N-representability conditions along a potential curve: starting from 7 electrons in 6 orbitals of the radical [CH2]CC(C)=O

We compare three geometries.
A. The radical C₄H₇O (SMILES [CH2]CC(C)=O, with its heavy atoms numbered from the left). Bond lengths in Å: C3–C4 1.51; C3–O 1.21.
B. The radical C₄H₇O, with its C3–C4 bond stretched from 1.51 to 2.00 Å. Bond lengths in Å: C3–O 1.21.
C. The radical C₄H₇O, with its C3–C4 bond stretched from 1.51 to 2.70 Å. Bond lengths in Å: C3–O 1.21.

We keep 7 electrons in 6 localized ROHF/6-31G orbitals of the doublet, and freeze the other 32. Filled in the mean field: 1 = π(C3–O), 2 = p(O), 3 = σ(C3–C4). Half filled: 4 = p(C1). Empty: 5 = σ*(C3–C4), 6 = π*(C3–O).

H = Σ h_pq E_pq + ½ Σ (pq|rs)(E_pq E_rs − δ_qr E_ps), where E_pq = a_p†a_q + b_p†b_q, and a and b annihilate up and down electrons. Our bounds are for this finite model, defined by these rounded integrals, with h_pq = h_qp, (pq|rs) = (qp|rs) = (rs|pq) and all others zero. Repulsion integrals under 15 were replaced by their mean field. All energies are in millihartree. H leaves out the nuclear repulsion and the frozen electrons' energy, which change with the geometry, so only the gaps can be compared between geometries. Each integral is given at A/B/C.
h11 = −3136/−3081/−3037, h22 = −3171/−3120/−3030, h33 = −3004/−2490/−2121, h44 = −1607/−1587/−1563, h55 = −2039/−2086/−2019, h66 = −2665/−2578/−2487, h12 = −2/−1/0, h13 = −1/−1/1, h14 = −123/−125/−120, h16 = 189/216/226, h23 = 130/166/221, h24 = −15/−9/5, h25 = −88/−159/−259, h34 = 3/4/6, h35 = −297/−360/−403, h45 = 1/4/31, h46 = 202/208/203, h56 = 14/10/10
(11|11) = 577/582/595, (11|22) = 579/578/573, (11|33) = 350/315/284, (11|44) = 212/212/210, (11|55) = 359/339/327, (11|66) = 513/513/507, (22|22) = 749/729/689, (22|33) = 301/281/265, (22|44) = 195/194/192, (22|55) = 319/319/328, (22|66) = 475/471/458, (33|33) = 702/552/451, (33|44) = 214/202/190, (33|55) = 634/520/426, (33|66) = 448/394/356, (44|44) = 525/526/526, (44|55) = 210/198/187, (44|66) = 243/245/246, (55|55) = 621/533/444, (55|66) = 450/407/374, (66|66) = 557/555/555
(12|12) = 27/27/27, (16|16) = 152/152/147, (23|23) = 0/0/16, (25|25) = 20/39/66, (35|35) = 152/152/150, (36|36) = 30/27/26, (46|46) = 16/18/19, (56|56) = 27/22/19
(11|14) = 42/44/44, (11|16) = −93/−96/−102, (11|23) = −16/−25/−41, (11|25) = 38/60/91, (11|35) = 74/87/95, (11|46) = −46/−49/−50, (22|14) = 52/53/49, (22|16) = −155/−150/−139, (22|23) = −17/−23/−37, (22|24) = 22/15/0, (22|25) = 73/106/137, (22|35) = 53/64/70, (22|46) = −49/−50/−48, (33|16) = 97/80/66, (33|25) = −40/−49/−52, (33|35) = 21/29/38, (33|45) = 0/0/−16, (33|46) = −21/−19/−18, (44|14) = −23/−24/−23, (44|16) = 21/21/21, (44|35) = 23/30/36, (44|45) = 0/0/18, (44|46) = 51/54/55, (55|16) = 86/63/38, (55|25) = −36/−42/−33, (55|35) = 0/16/19, (55|46) = −22/−22/−22, (66|14) = 21/20/18, (66|16) = 19/20/26, (66|23) = 0/−28/−46, (66|25) = 0/19/31, (66|35) = 108/124/136, (66|46) = −35/−38/−39
(12|26) = −17/−16/0, (13|36) = 18/16/0, (13|56) = 16/0/0, (14|16) = −29/−30/−30, (14|25) = 0/0/17, (16|25) = −40/−57/−71, (16|35) = 34/36/37, (23|35) = −18/−31/−46, (36|56) = 26/23/19

We want one set of conditions that bounds the energy E of the lowest doublet well at all three geometries. Which are needed where? The variational 2-RDM (two-electron reduced density matrix) lower bound, or bootstrap, is a semidefinite program. Its unknowns are the one- and two-body moments (expectation values), and it minimizes ⟨H⟩ under conditions that the true state meets. The moments that it finds, the minimizer, need not be those of any state. They can be taken real, and averaged over spin rotations. For an open shell, averaging over rotations makes the program smaller but the bound weaker. We start with the sum rules ⟨N⟩ = 7, ⟨E_pq N⟩ = 7⟨E_pq⟩ and ⟨S²⟩ = ¾, and with ⟨O†O⟩ ≥ 0 for every O that removes two electrons (the P condition), adds two (Q) or moves one (G). At each step we try further conditions, going on to larger ones, up to a limit, if none gains much. We shortlist them by their results, and from that list keep the cheapest that lowers the largest gap at least two thirds as much as the best.

For orbital 1, say, α1 = a1†a1, β1 = b1†b1, α1′ = 1 − α1, n1 = E11, m1 = 2 − n1, q1 = n1 − 1, S1 is its spin, and s1 and d1 project on single and double occupation. Numbers are computed in floating point unless they are called proved. Proved bounds are rounded outwards. Unproved energies and gains can be off by 1 in their last digit, as we round them so that they add up. Working uses the printed numbers, an expectation value given without working uses the unrounded moments, and a 0 may be a small number rounded.

The upper bounds come from trial states. Their main configurations are given as the number of electrons in each orbital, with their weights rounded down.
At A, the lowest doublet eigenvector is at −12138.374, with 222100 95.8%, 022102 2.6%, 220120 0.58%, 122101 0.23%, 112111 0.22%, 022201 0.19%.
At B, the lowest doublet eigenvector is at −11312.825, with 222100 93.2%, 022102 2.4%, 220120 2.2%, 112111 0.78%, 022201 0.20%, 122101 0.19%.
At C, the lowest doublet eigenvector is at −10711.824, with 222100 86.3%, 220120 6.7%, 022102 1.9%, 112111 1.5%, 211120 1.0%, 202120 0.43%.

Step 1. P, Q and G leave gaps of 3.781, 5.873 and 9.440.

We look at A. We show a few of the moments, rounded, in units of 10⁻⁴. We mostly pick ones that differ a lot from the trial state's, or that a test below depends on.
moment | meaning | trial state | minimizer
d5 | σ*(C3–C4) doubly occupied | 63 | 76
m2 | holes in p(O) | 35 | 104
m3n6 | holes in σ(C3–C4) times electrons in π*(C3–O) | 30 | 211
S2·S5 | spin correlation of p(O) and σ*(C3–C4) | −20 | −24
S4·S6 | spin correlation of p(C1) and π*(C3–O) | 2 | −88
E64 | an electron from p(C1) to π*(C3–O) | 97 | −10
E61E52 | electrons from π(C3–O) to π*(C3–O) and from p(O) to σ*(C3–C4) | 915 | 1252
Against the trial state, the minimizer changes the terms of H that move no electrons by +7.15. Among the others, it saves most on moving two electrons from π(C3–O) and p(O) to σ*(C3–C4) and π*(C3–O) (−2.70), then an electron from p(C1) to π*(C3–O) (−2.06), then a pair from σ(C3–C4) to σ*(C3–C4) (−1.54).

To find the numbered tests, we scan thousands of simple inequalities at the minimizer, and pick a few that it breaks, favouring short ones with a large estimated gain.

(1) X = α2′ + β5 − α5 takes integer values, so X(X − 1) ≥ 0.
⟨½X(X − 1)⟩ = ⟨α5 − α2′α5 + α2′β5 − α5β5⟩ = 86 − 42 + 26 − 76 = −6, which is impossible. The trial state gives 5.8.

We look at B.
moment | meaning | trial state | minimizer
d5 | σ*(C3–C4) doubly occupied | 257 | 282
S4·S5 | spin correlation of p(C1) and σ*(C3–C4) | 0 | 99
S4·S6 | spin correlation of p(C1) and π*(C3–O) | 2 | −246
E64 | an electron from p(C1) to π*(C3–O) | 20 | −242
E61E52 | electrons from π(C3–O) to π*(C3–O) and from p(O) to σ*(C3–C4) | 1679 | 2049
Against the trial state, the minimizer changes the terms of H that move no electrons by +13.98. Among the others, it saves most on moving an electron from p(C1) to π*(C3–O) (−5.85), then two electrons from π(C3–O) and p(O) to σ*(C3–C4) and π*(C3–O) (−4.21), then a pair from σ(C3–C4) to π*(C3–O) (−1.90).

(2) W = 3 S2·S5 − S4·S5 vanishes unless σ*(C3–C4) has an unpaired electron. If only orbital 2 has one too, W ≥ −9/4, and if only 4 has, W ≥ −¼. If both have, W is ½ in the quartet and −½ ± ½√13 in the doublets. So, rounding down, W ≥ −(19/8) s5.
⟨(19/8) s5 + 3 S2·S5 − S4·S5⟩ = (19/8)(63) + 3(−72) − 99 ≈ −165, which is impossible. The trial state gives 57.

We look at C.
moment | meaning | trial state | minimizer
d6 | π*(C3–O) doubly occupied | 234 | 365
S4·S5 | spin correlation of p(C1) and σ*(C3–C4) | 3 | 152
S4·S6 | spin correlation of p(C1) and π*(C3–O) | −3 | −367
E64 | an electron from p(C1) to π*(C3–O) | 41 | −274
E64n6 | an electron from p(C1) to π*(C3–O), times electrons in π*(C3–O) | −71 | 83
Against the trial state, the minimizer changes the terms of H that move no electrons by +26.76. Among the others, it saves most on moving an electron from p(C1) to π*(C3–O) (−9.89), then a pair from π(C3–O) to π*(C3–O) (−3.49), then an electron from p(O) to σ*(C3–C4) (−3.36).

Erdahl's T2 condition is ⟨O†O + OO†⟩ ≥ 0 for any sum O of products of a creator followed by two annihilators. The three-body terms cancel.
(3) This tests the amplitude for moving an electron from p(C1) to π*(C3–O) with the T2 operators u = b4†a1a6 and v = b6†a1a6, writing (u,v) for ⟨u†v + vu†⟩.
(u,u) = ⟨α1β4′α6 + α1′β4α6′⟩ = ⟨α6 + α1′β4 − α1′α6 − β4α6⟩ = 524 + 227 − 429 − 385 = −63, which is already impossible
(v,v) = ⟨α1α6β6′ + α1′α6′β6⟩ = ⟨α6 − α1′α6 + α1′β6 − α6β6⟩ = 524 − 429 + 320 − 365 = 50
(u,v) = ⟨b6†b4α1′ − b6†b4α6⟩ = −94 − 41 = −135
For O = u + v, (O,O) = −63 + 50 + 2(−135) = −283, which is impossible. The trial state gives 33.

(4) X = α4 + α6 − α1′ takes integer values, so X(X − 1) ≥ 0.
⟨½X(X − 1)⟩ = ⟨α1′ − α1′α4 − α1′α6 + α4α6⟩ = 446 − 295 − 429 + 140 = −138, which is impossible. The trial state gives 3.8.

T1 is like T2, but for products of three annihilators. Braces limit O to some orbitals. Three sets in braces give the orbitals for each of O's three factors. Doublet or quartet limits O to that spin. We can ask that a few orbitals have a positive reduced density matrix, with only the electron numbers and spins that the other orbitals can complete. Its higher moments are new unknowns, shared with any other condition on those orbitals.
A condition's cost is its number of Lagrange multipliers: one for an equation or inequality, and r(r + 1)/2 for each spin block with r rows, which makes 2034 for P, Q and G. Its gain is the rise in the bound when we add it and solve again.
To search for good orbitals for a type of condition, we estimate the gains of many choices at one geometry, solve with up to three of the most promising, and list the best at that geometry. Other candidates may just take the orbitals of a numbered test. In all we solve with 22 conditions, and list 12.
condition | cost | gain at A | gain at B | gain at C | largest gap
(4) alone | 1 | 0.042 | 0.347 | 0.750 | 8.690
(3) with any coefficients | 3 | 0.069 | 0.549 | 0.969 | 8.471
density matrix of {2,5} | 15 | 0.110 | 0.161 | 0.000 | 9.440
(1) for every choice of orbitals | 30 | 0.135 | 0.198 | 0.083 | 9.357
quartet T2 on {1,4,6} | 45 | 0.243 | 0.731 | 1.130 | 8.310
T2 on {3,4,5,6}†{1}{6} | 46 | 0.076 | 0.684 | 1.224 | 8.216
density matrix of {1,4,6} | 104 | 0.694 | 1.557 | 1.794 | 7.646
(2) for every choice of orbitals | 120 | 0.242 | 0.345 | 0.095 | 9.345
T1 on {1,4}{4,6}{1,5,6} | 130 | 0.355 | 0.964 | 1.569 | 7.871
T2 on {1,2,4,6}†{3}{2,5} | 172 | 0.804 | 0.988 | 0.437 | 9.003
T1 on {1,3,4,6} | 220 | 0.499 | 1.376 | 1.905 | 7.535
doublet T2 on {3,4,6}†{3,5}{5,6} | 231 | 0.109 | 0.606 | 0.649 | 8.791
We keep the density matrix of {1,4,6}, and the gaps become 3.087, 4.316 and 7.646.

Step 2. The largest gap is at C.
moment | meaning | trial state | minimizer
q4n5 | excess electrons in p(C1) times electrons in σ*(C3–C4) | 25 | 425
S4·S6 | spin correlation of p(C1) and π*(C3–O) | −3 | −96
E54 | an electron from p(C1) to σ*(C3–C4) | −79 | −204
E64 | an electron from p(C1) to π*(C3–O) | 41 | −117
E54² | a pair from p(C1) to σ*(C3–C4) | 3 | 42

(5) An orbital that is empty or doubly occupied acts as a spin ½ (Anderson's pseudospin), which adding a pair flips. W = ¼[(n4 − 1)(n5 − 1) + (E45² + E54²)] is a product of the pseudospins of p(C1) and σ*(C3–C4). It is ¼ or −¾ if neither is singly occupied, and otherwise 0. So W ≤ ¼(1 − s4).
⟨¼(1 − s4) − W⟩ = ⟨¼ + ¼ q4 − ¼ s4 − ¼ q4n5 − ½ E54²⟩ = 2500 + ¼(165) − ¼(9800) − ¼(425) − ½(42) = −36, which is impossible. The trial state gives 17.4.

(6) This tests the amplitude for moving an electron from p(C1) to σ*(C3–C4) with the T2 operators u = b5†a4b4, v = b5†b4a5 and w = β5a4.
(u,u) = ⟨α4β4β5′ + α4′β4′β5⟩ = ⟨β5 + α4β4 − α4β5 − β4β5⟩ = 1068 + 182 − 661 − 620 = −31, which is already impossible
(v,v) = ⟨β4α5β5′ + β4′α5′β5⟩ = ⟨β5 + β4α5 − β4β5 − α5β5⟩ = 1068 + 661 − 620 − 940 = 169
(w,w) = ⟨α4β5 + α4′β5⟩ = ⟨β5⟩ = 1068
(u,v) = ⟨−a5†a4β4 + a5†a4β5⟩ = −(−156) + (−75) = 81
(u,w) = ⟨−b5†b4α4⟩ = 156
(v,w) = ⟨a4†b5†b4a5⟩ = 42
For O = 6u − 2v − w, (O,O) = 36(−31) + 4(169) + 1068 − 24(81) − 12(156) + 4(42) = −3020, which is impossible. The trial state gives 2328.

T2′ extends T2 by letting each of its two squares add its own single annihilators, on any of the same orbitals, to O.
We solve with 38 conditions, and list 12. From a long list like this one we also drop some at random, but never the best of all at that geometry.
condition | cost | gain at A | gain at B | gain at C | largest gap
density matrix of {4,5} | 15 | 0.004 | 0.014 | 0.281 | 7.365
(6) for every choice of orbitals | 30 | 0.000 | 0.000 | 0.138 | 7.508
quartet T2 on {2,3,5} | 45 | 0.825 | 0.749 | 0.318 | 7.328
T2′ on {2,5} | 81 | 0.079 | 0.099 | 0.000 | 7.646
T1 on {2,3}{3,5}{1,2,6} | 218 | 1.374 | 1.162 | 0.607 | 7.039
T1 on {2,3,4,5} | 220 | 0.797 | 1.241 | 1.533 | 6.113
doublet T2 on {2,3,5}†{1,4}{4,6} | 231 | 0.076 | 0.234 | 0.604 | 7.042
quartet T2 on {2,3,4,5} | 300 | 0.890 | 0.857 | 0.665 | 6.981
T2 on {1,6}†{3,5}{1,2,5,6} | 570 | 0.995 | 1.162 | 0.629 | 7.017
T2′ on {2,3,5} | 606 | 1.211 | 1.242 | 0.779 | 6.867
T1 on {1,2,3,5,6} | 875 | 2.178 | 2.304 | 2.707 | 4.939
T2′ on {1,2,3,5,6}†{3,5}{2,3,5} | 1395 | 1.621 | 1.525 | 1.059 | 6.587
We keep T1 on {1,2,3,5,6}, and the gaps become 0.909, 2.012 and 4.939.

Step 3. The largest gap is at C. The unit is now 10⁻⁵.
moment | meaning | trial state | minimizer
m1n6 | holes in π(C3–O) times electrons in π*(C3–O) | 11682 | 12817
S4·S5 | spin correlation of p(C1) and σ*(C3–C4) | 32 | −596
S4·S6 | spin correlation of p(C1) and π*(C3–O) | −26 | −680
E32 | an electron from p(O) to σ(C3–C4) | −4347 | −5319
E64 | an electron from p(C1) to π*(C3–O) | 410 | −978

(7) This tests the amplitude for moving an electron from σ*(C3–C4) to π*(C3–O) with the T1 operators u = a1a4a6 and v = a1a4a5.
(u,u) = ⟨α1α4α6 + α1′α4′α6′⟩ = ⟨α1′ − α1′α4 − α1′α6 + α4α6⟩ = 4012 − 2190 − 3805 + 1984 = 1
(v,v) = ⟨α1α4α5 + α1′α4′α5′⟩ = ⟨α1′ − α1′α4 − α1′α5 + α4α5⟩ = 4012 − 2190 − 1281 + 5655 = 6196
(u,v) = ⟨−a6†a5α1′ + a6†a5α4⟩ = −(−43) + (−1092) = −1049
For O = 9u + v, (O,O) = 81(1) + 6196 + 18(−1049) = −12605, which is impossible. The trial state gives 7470.

We solve with 19 conditions, and list 9.
condition | cost | gain at A | gain at B | gain at C | largest gap
T1 on {1}{4}{5,6} | 13 | 0.000 | 0.008 | 0.121 | 4.818
density matrix of {1,4,5,6} | 846 | 0.077 | 0.237 | 0.924 | 4.015
T1 on {2,3,4,5,6} | 875 | 0.050 | 0.204 | 0.780 | 4.159
doublet T2 on {2,3,5,6}†{1,4}{1,3,4,6} | 1176 | 0.017 | 0.110 | 0.321 | 4.618
T2 on {1,2,3,5}†{4,5}{2,3,4} | 1200 | 0.117 | 0.212 | 0.459 | 4.480
T1 on {4,5}{1,2,3,5}{1,2,3,4,6} | 1264 | 0.045 | 0.201 | 1.015 | 3.924
quartet T2 on {1,2,3,4,5} | 1275 | 0.210 | 0.322 | 0.497 | 4.442
all of T1 | 2695 | 0.283 | 0.525 | 1.721 | 3.218
T2 on {2,3,4,5,6}†{3,4,5}{2,3,4,5} | 3315 | 0.209 | 0.499 | 1.171 | 3.768
We keep all of T1, and the gaps become 0.626, 1.487 and 3.218.

In one more step we find no promising test that differs much from the earlier ones. We solve with 10 conditions, but the one that we would keep lowers the largest gap by only 13%. We stop without it.

The non-parallelity error, the largest gap less the smallest, has gone from 5.659 to 2.592. For comparison, P, Q and G would leave 0.803, 1.803 and 3.330 with all of T1 at a cost of 2695, or 0.088, 0.273 and 0.781 with all of T2′ at a cost of 30201.

For the member of the multiplet with Sz = S, which S₊ annihilates, instead of the average over rotations, P, Q and G alone would cost 5772 and leave an energy gap of 2.259 at A, 3.334 at B and 5.420 at C.

For the conditions that we kept, the Lagrange multipliers write H as a constant plus terms with nonnegative expectation values (a sum-of-squares certificate, too long to print). Rounding them and the trial states, checking in exact arithmetic and rounding the result outwards proves −12139.001 ≤ E(A) ≤ −12138.374, −11314.312 ≤ E(B) ≤ −11312.824 and −10715.042 ≤ E(C) ≤ −10711.823.
Evaluating the certificate in the trial state shows where the remaining gap at C is, rounded so as to add up: 0.072 in P, 0.517 in Q, 1.268 in G, 0.066 in the density matrix of {1,4,6} and 1.295 in all of T1. The other condition has under 0.001.